An electron and a repulsive charge in a disc with a magnetic field: hypervirial bounds

In effective atomic units, H = ½(−i∇ + A)² + 1/r acts in the 2D continuum region r < 1, with ψ = 0 at r = 1. The vector potential A_φ = 2r describes a uniform field B = 4. States go as e^(imφ). Use moments of the density to locate E, the lowest level with m = 0, and its force on the wall at r = R = 1, meaning −∂E/∂R at fixed potential. Levels are counted within that sector.

Bounds, including intermediate ones, are rounded outwards (lower ones down, upper ones up), and the e at which the search starts is rounded down. Gaps come from the printed numbers.

Here ½(m/r + A_φ)² = 2r². With r = x and e = 2E, u = √r × (radial function) obeys −u″ + Qu = eu, where Q = −(1/4)/x² + 2/x + 4x². Let ∫u² dx = 1 and w = u′(1)². For g(0) = 0, the commutator with g∂ + ∂g gives ⟨Dg⟩ = g(1)w, where Dg = ½g‴ + 2(e − Q)g′ − Q′g. So
  g = x: w = 2e − 2⟨1/x⟩ − 16⟨x²⟩
  g = x²: w = 4e⟨x⟩ + ½⟨1/x⟩ − 6 − 24⟨x³⟩
  g = x³: w = 6e⟨x²⟩ + 4 − 10⟨x⟩ − 32⟨x⁴⟩
  g = x⁴: w = 8e⟨x³⟩ + (27/2)⟨x⟩ − 14⟨x²⟩ − 40⟨x⁵⟩
  g = x⁵: w = 10e⟨x⁴⟩ + 32⟨x²⟩ − 18⟨x³⟩ − 48⟨x⁶⟩
  g = x⁶: w = 12e⟨x⁵⟩ + (125/2)⟨x³⟩ − 22⟨x⁴⟩ − 56⟨x⁷⟩
  g = x⁷: w = 14e⟨x⁶⟩ + 108⟨x⁴⟩ − 26⟨x⁵⟩ − 64⟨x⁸⟩
  g = x⁸: w = 16e⟨x⁷⟩ + (343/2)⟨x⁵⟩ − 30⟨x⁶⟩ − 72⟨x⁹⟩
If Dg > 0 inside and g(1) ≤ 0, the two sides have opposite signs, so no level has that e. Dg is linear in e, so checking two energies excludes all between. The windows below are placed knowing the levels, from local-energy bounds.

Since 1/r + 2r² ≥ 2.37, and the lowest level without it is at least 2.891, E ≥ 5.261. The search therefore starts at e = 10.

g = −3x − 6x² − 16x³ + 85x⁴ − 88x⁵ + 28x⁶ has g(1) = 0 and
  x·Dg = e(−6x − 24x² − 96x³ + 680x⁴ − 880x⁵ + 336x⁶) + 3 − 28x + (2615/2)x² − 3958x³ + 3478x⁴ − 104x⁵ − 3400x⁶ + 4224x⁷ − 1568x⁸.
At e = 10 that is 3 − 88x + (2135/2)x² − 4918x³ + 10278x⁴ − 8904x⁵ − 40x⁶ + 4224x⁷ − 1568x⁸, which stays above 0.61 on 0 < x < 1, coming closest near x = 0.07.
At e = 10.5 that is 3 − 91x + (2111/2)x² − 4966x³ + 10618x⁴ − 9344x⁵ + 128x⁶ + 4224x⁷ − 1568x⁸, which stays above 0.21 on 0 < x < 1, coming closest near x = 0.40.
This excludes 10 ≤ e ≤ 10.5.

g = −3x − 10x² + x³ + 26x⁴ + 51x⁵ − 148x⁶ + 110x⁷ − 27x⁸ has g(1) = 0 and
  x·Dg = e(−6x − 40x² + 6x³ + 208x⁴ + 510x⁵ − 1776x⁶ + 1540x⁷ − 432x⁸) + 1 + 64x + 341x² + 1316x³ − 9928x⁴ + 15104x⁵ − (17061/2)x⁶ − 1638x⁷ + 8288x⁸ − 7040x⁹ + 1944x¹⁰.
At e = 10.5 that is 1 + x − 79x² + 1379x³ − 7744x⁴ + 20459x⁵ − (54357/2)x⁶ + 14532x⁷ + 3752x⁸ − 7040x⁹ + 1944x¹⁰, which stays above 0.88 on 0 < x < 1, coming closest near x = 0.60.
At e = 11 that is 1 − 2x − 99x² + 1382x³ − 7640x⁴ + 20714x⁵ − (56133/2)x⁶ + 15302x⁷ + 3536x⁸ − 7040x⁹ + 1944x¹⁰, which stays above 0.097 on 0 < x < 1, coming closest near x = 0.38.
This excludes 10.5 ≤ e ≤ 11.

g = −5x − 18x² + 34x³ + 296x⁴ − 795x⁵ + 688x⁶ − 200x⁷ has g(1) = 0 and
  x·Dg = e(−10x − 72x² + 204x³ + 2368x⁴ − 7950x⁵ + 8256x⁶ − 2800x⁷) + 1 + 244x + 3656x² − 29504x³ + 57742x⁴ − 37824x⁵ − 6640x⁶ + 38160x⁷ − 38528x⁸ + 12800x⁹.
At e = 17 that is 1 + 74x + 2432x² − 26036x³ + 97998x⁴ − 172974x⁵ + 133712x⁶ − 9440x⁷ − 38528x⁸ + 12800x⁹, which stays above 0.85 on 0 < x < 1, coming closest near x = 0.46.
At e = 26 that is 1 − 16x + 1784x² − 24200x³ + 119310x⁴ − 244524x⁵ + 208016x⁶ − 34640x⁷ − 38528x⁸ + 12800x⁹, which stays above 0.65 on 0 < x < 1, coming closest near x = 0.18.
This excludes 17 ≤ e ≤ 26.

Local-energy bounds show that the lowest level is the only one between e = 11 and 17, with the next Δ ≈ 27.0 higher. For each degree of g, linear programs extend chains of excluded windows inwards from those two values until the steps become small, each aimed part of the way to the known level and checked exactly. On what is left, any g with g(1) = 1 puts w between the extremes of Dg.
degree | new windows | e ≥ | e ≤ | gap/Δ | w ≥ | w ≤ | seconds
4 | 0 | 11.0 | 17.0 | 0.22 | 6 | 25 | 0.06
6 | 0 | 11.0 | 17.0 | 0.22 | 10 | 25 | 0.07
8 | 13 | 12.1 | 13.8 | 0.063 | 13.8 | 18.1 | 0.3
10 | 25 | 12.71 | 13.40 | 0.026 | 15.4 | 17.3 | 0.6
12 | 9 | 12.73 | 13.27 | 0.020 | 15.5 | 17.0 | 0.3
14 | 2 | 12.74 | 13.26 | 0.019 | 15.5 | 16.9 | 0.2
16 | 2 | 12.75 | 13.25 | 0.019 | 15.5 | 16.9 | 0.3
The best of these give 6.37 ≤ E ≤ 6.63, and the force w/(2R³) = w/2 lies between 7.75 and 8.45.

The eigenfunction has e ≈ 13.00, ⟨1/x⟩ ≈ 2.830, ⟨x⟩ ≈ 0.4717 and ⟨x²⟩ ≈ 0.2582 (uncertified), so the first relation reads w ≈ 26.00 − 5.66 − 4.13 ≈ 16.2.